Order of two Bloch levels at k = (1/2, 0, 0) in a monoclinic lattice with space group P2/c

A particle in the infinite continuum has H = −∇² + V, with

V = −0.3 C₁ + 0.3 C₂ + 0.2 C₃
C₁ = cos x
C₂ = cos y
C₃ = sin(x + z) sin y

The coordinates are the phases bᵢ·r of the cell's reciprocal basis, so ∇² = ∂x² + 0.5∂x∂z + 1.25∂y² + 1.5∂z², with energies in units of ħ²b₁²/2m. Reciprocal vectors G = (h, j, l) have integer entries, and |G|² = h² + 0.5hl + 1.25j² + 1.5l².

At Bloch vector k = (1/2, 0, 0), sector A is even under (x, y, z) → (x, −y, z + π), and odd under (−x, −y, −z). Sector B is even under (−x, y, −z + π) and (x, −y, z + π). Bound their lowest levels, E_A and E_B, and Δ = E_B − E_A.

Bounds are rounded outwards (lower ones down, upper ones up). Percentages, and bounds on Δ for this V, come from the printed numbers.

Term by term V ≥ −(0.3×1 + 0.3×1 + 0.2×1) = −0.8, and subdividing the cell proves V ≥ v = −0.661.

Sector A has symmetrized waves of kinetic energy 0.25, 1.5, 2.25, …, of which nine are needed.

function | kinetic energy t | mean square
f₁ = sin(x/2) | 0.25 | 1/2
f₂ = sin(x/2) cos y | 1.5 | 1/4
f₃ = sin(3x/2) | 2.25 | 1/2
f₄ = cos(x/2 + z) sin y | 3.25 | 1/4
f₅ = sin(3x/2) cos y | 3.5 | 1/4
f₆ = sin(x/2) cos 2y | 5.25 | 1/4
f₇ = cos(3x/2 + z) sin y | 5.75 | 1/4
f₈ = cos(x/2 + z) sin 2y | 7 | 1/4
f₉ = cos(3x/2 + z) sin 2y | 9.5 | 1/4

C₁f₁ = −(1/2) f₁ + (1/2) f₃
C₂f₁ = f₂
C₃f₁ = (1/2) f₄ − (1/2) f₇
Vf₁ = 0.15 f₁ + 0.3 f₂ − 0.15 f₃ + 0.1 f₄ − 0.1 f₇
C₁f₂ = −(1/2) f₂ + (1/2) f₅
C₂f₂ = (1/2) f₁ + (1/2) f₆
C₃f₂ = (1/4) f₈ − (1/4) f₉
Vf₂ = 0.15 f₁ + 0.15 f₂ − 0.15 f₅ + 0.15 f₆ + 0.05 f₈ − 0.05 f₉

So f₁ has energy θ = 0.25 + 0.15 = 0.4, and squared couplings (after normalization) w₂ = 0.3²/2 = 0.045, w₃ = 0.15² = 0.0225, w₄ = 0.1²/2 = 0.005 and w₇ = 0.1²/2 = 0.005. Orthogonal to f₁ and f₂, H ≥ t + v ≥ 2.25 − 0.661 = 1.589. So E = 0.343 is a lower bound if the Schur complement of H − E on f₁ and f₂ is nonnegative. Each other function lowers that by at most the product of its couplings over t + v − E, which leaves 1/2 × [[a, b], [b, c]], with
a = 0.057 − 0.0225/1.246 − 0.005/2.246 − 0.005/4.746 ≥ 0.0356
c = 0.6535 − 0.01125/2.496 − 0.01125/4.246 − 0.00125/5.996 − 0.00125/8.496 ≥ 0.6459
b = 0.15
As a > 0 and ac ≥ b², E_A ≥ 0.343. From above, f₁ + u f₂ has energy (0.4 + 0.3 u + 0.825 u²)/(1 + 0.5 u²), and u = −0.23 gives E_A ≤ 0.365.

Sector B starts at t = 0.25, 1.5, 2.25, …, of which nine are needed.

function | t | mean square
g₁ = cos(x/2) | 0.25 | 1/2
g₂ = cos(x/2) cos y | 1.5 | 1/4
g₃ = cos(3x/2) | 2.25 | 1/2
g₄ = sin(x/2 + z) sin y | 3.25 | 1/4
g₅ = cos(3x/2) cos y | 3.5 | 1/4
g₆ = cos(x/2) cos 2y | 5.25 | 1/4
g₇ = sin(3x/2 + z) sin y | 5.75 | 1/4
g₈ = sin(x/2 + z) sin 2y | 7 | 1/4
g₉ = sin(3x/2 + z) sin 2y | 9.5 | 1/4

C₁g₁ = (1/2) g₁ + (1/2) g₃
C₂g₁ = g₂
C₃g₁ = (1/2) g₄ + (1/2) g₇
Vg₁ = −0.15 g₁ + 0.3 g₂ − 0.15 g₃ + 0.1 g₄ + 0.1 g₇
C₁g₂ = (1/2) g₂ + (1/2) g₅
C₂g₂ = (1/2) g₁ + (1/2) g₆
C₃g₂ = (1/4) g₈ + (1/4) g₉
Vg₂ = 0.15 g₁ − 0.15 g₂ − 0.15 g₅ + 0.15 g₆ + 0.05 g₈ + 0.05 g₉

Here θ = 0.25 − 0.15 = 0.1, and w₂ = 0.3²/2 = 0.045, w₃ = 0.15² = 0.0225, w₄ = 0.1²/2 = 0.005 and w₇ = 0.1²/2 = 0.005. Keeping g₁ and g₂, with E = 0.0475 below 2.25 − 0.661:
a = 0.0525 − 0.0225/1.5415 − 0.005/2.5415 − 0.005/5.0415 ≥ 0.03494
c = 0.65125 − 0.01125/2.7915 − 0.01125/4.5415 − 0.00125/6.2915 − 0.00125/8.7915 ≥ 0.6444
b = 0.15
As a > 0 and ac ≥ b², E_B ≥ 0.0475. From above, g₁ + u g₂ has energy (0.1 + 0.3 u + 0.675 u²)/(1 + 0.5 u²), and u = −0.23 gives E_B ≤ 0.0650.

So far −0.3175 ≤ Δ ≤ −0.278, which already puts B lower. Now let P project on a sector's n functions of least kinetic energy, listed above or not. Ritz's upper bound ignores the rest. Schur's lower bound keeps the couplings to them, but lowers V to −0.661 among them. Aronszajn's lowers W = V + 0.661 ≥ 0 to WP(PWP)⁻¹PW, and also bounds the second level, which Temple's inequality needs.

sector | n | Ritz (upper) | Schur | Aronszajn | Temple | (upper − best lower)/splitting | time
A | 1 | 0.400 | 0.296 | 0.306 | 0.261 | 32% | 5 ms
A | 3 | 0.3535 | 0.3493 | 0.3494 | 0.3440 | 1.4% | 4 ms
A | 7 | 0.3512 | 0.3500 | 0.3500 | 0.3471 | 0.40% | 4 ms
A | 16 | 0.350244 | 0.350223 | 0.350223 | 0.350115 | 0.0070% | 5 ms
A | 36 | 0.35022527 | 0.35022499 | 0.35022499 | 0.35022238 | 9.4×10⁻⁵% | 8 ms
B | 1 | 0.100 | 0.027 | 0.035 | 0.010 | 22% | 6 ms
B | 3 | 0.0551 | 0.0514 | 0.0515 | 0.0458 | 1.2% | 5 ms
B | 7 | 0.0531 | 0.0518 | 0.0518 | 0.0483 | 0.44% | 4 ms
B | 16 | 0.051957 | 0.051937 | 0.051937 | 0.051829 | 0.0067% | 5 ms
B | 36 | 0.05193899 | 0.05193872 | 0.05193872 | 0.05193618 | 9.1×10⁻⁵% | 8 ms

Hence −0.29828655 ≤ Δ ≤ −0.29828600, and B is lower. Among all the levels at this k (uncertified), E_A is band 2 and E_B is band 1.

First-order perturbation theory gives Δ = −0.3. Second order gives 0.4 − 0.045/1.25 − 0.0225/2 − 0.005/3 − 0.005/5.5 ≈ 0.350174 for A, which is provably too low, by about 0.017% of |Δ|. For B it gives 0.1 − 0.045/1.25 − 0.0225/2 − 0.005/3 − 0.005/5.5 ≈ 0.050174, which is provably too low, by about 0.59% of |Δ|.

By Hellmann–Feynman, ⟨C⟩ is a level's slope in that term's amplitude. The means in the converged states are uncertified, and the last column is proved.

term | mean in f₁ | in state A | in g₁ | in state B | Δ without the term
C₁ | −1/2 | −0.42 | 1/2 | 0.57 | [−0.000001, 0.000001]
C₂ | 0 | −0.23 | 0 | −0.23 | [−0.299, −0.298]
C₃ | 0 | −0.03 | 0 | −0.02 | [−0.299, −0.298]